The mixture A₁₀B₅ in a one-dimensional trap, with Gaussian forces

Ten bosons A of mass 1 and five bosons B of mass 1 move in ℝ, each with p²/2m + ½mx² (ħ = ω = 1). A pair at distance r has V = 0 for AA, V = 0.4 exp(−r²/4) for AB and V = 0.2 exp(−r²/4) for BB. E is the ground-state energy.

Bounds, including those on the pairs' levels, are rounded outwards (lower ones down, upper ones up). The gap and percentages come from the printed numbers.

The total mass is 10 + 5 = 15. Post's identity makes H − 1/2 a sum of pair terms ½wp² + ½kr² + V, with k = mm′/15 and w = (m + m′)²/(15mm′). Bazley's projection certifies their levels.
pair | number | k | w | √(wk) | first order | level ≥
AA | 45 | 1/15 | 4/15 | 0.1333 | 0.0667 + 0 | 0.0666
AB | 50 | 1/15 | 4/15 | 0.1333 | 0.0667 + 0.3266 | 0.3505
BB | 10 | 1/15 | 4/15 | 0.1333 | 0.0667 + 0.1633 | 0.2222
So E ≥ 0.5 + 45 × 0.0666 + 50 × 0.3505 + 10 × 0.2222 = 23.2440.

The internal kinetic energy of A₁₀ and B₅ can be reshared, since any normalized mix of pᵢ − P/N, pⱼ − P′/N′ and two species' relative momentum is conjugate to r, with P and P′ their total momenta. A share s from N bosons of total mass M gives like pairs w = 4s/M, and n unlike pairs √w = Σ√(s(N − 1)²/Mn) + √((M + M′)²/15MM′n). A gives 0.83 (was 2/3) to AA and 0.17 (was 1/3) to AB; B gives 0.69 (was 2/3) to AB and 0.31 (was 1/3) to BB (0.28 s to optimize).
pair | w, rounded down | √(wk) | first order | level ≥
AA | 0.83 × 2/5 ≥ 0.33200 | 0.14877 | 0.0744 + 0 | 0.0743
AB | [√(0.17 × 81/500) + √(0.69 × 8/125) + √(3/500)]² ≥ 0.20571 | 0.1171 | 0.0586 + 0.3334 | 0.3455
BB | 0.31 × 4/5 ≥ 0.24800 | 0.1286 | 0.0643 + 0.1643 | 0.2208
Now E ≥ 0.5 + 45 × 0.0743 + 50 × 0.3455 + 10 × 0.2208 = 23.3265.

From above take exp(−½Σar²), with a = 0.076 for AA, 0.012 for AB and 0.064 for BB. A pair has ⟨r²⟩ = (1/2)R and ⟨exp(−r²/4)⟩ = (1 + R/4)^(−1/2), where R is its resistance in a network of conductances a. Modes within A have stiffness 10 × 0.076 + 5 × 0.012 = 0.82 and within B have stiffness 10 × 0.012 + 5 × 0.064 = 0.44. Energies are rounded up.
pair | R | (1/4)a(1/m + 1/m′) | (1/4)kR | ⟨V⟩ | all such pairs
AA | 2/0.82 ≈ 2.439 | 0.0380 | 0.0407 | 0 | 3.5415
AB | (9/10)/0.82 + (4/5)/0.44 + 1/0.6000 ≈ 4.582 | 0.0060 | 0.0764 | 0.2731 | 17.7750
BB | 2/0.44 ≈ 4.545 | 0.0320 | 0.0758 | 0.1369 | 2.4470
With the centre of mass, E ≤ 24.2635.

So 23.3265 ≤ E ≤ 24.2635. The gap 0.9370 is 6.2% of the trial state's Σ|⟨V⟩| = 15.0, and resharing closed 8% of Post's. Gaussians of the unrounded widths overshoot the reshared levels by totals of 0.0194 for AA, 0.7611 for AB and 0.0554 for BB, leaving 0.1011 for the trial state's extra kinetic energy and rounding.

Changing only AB gives:
V for AB | A's share to AB | Post | reshared | upper
−0.4 exp(−r²/4) | 0.589 | −8.061 | −7.621 | −7.590
0.2 exp(−r²/4) | 0.14 | 16.829 | 16.920 | 16.986
0.8 exp(−r²/4) | 0.502 | 30.214 | 30.492 | 36.438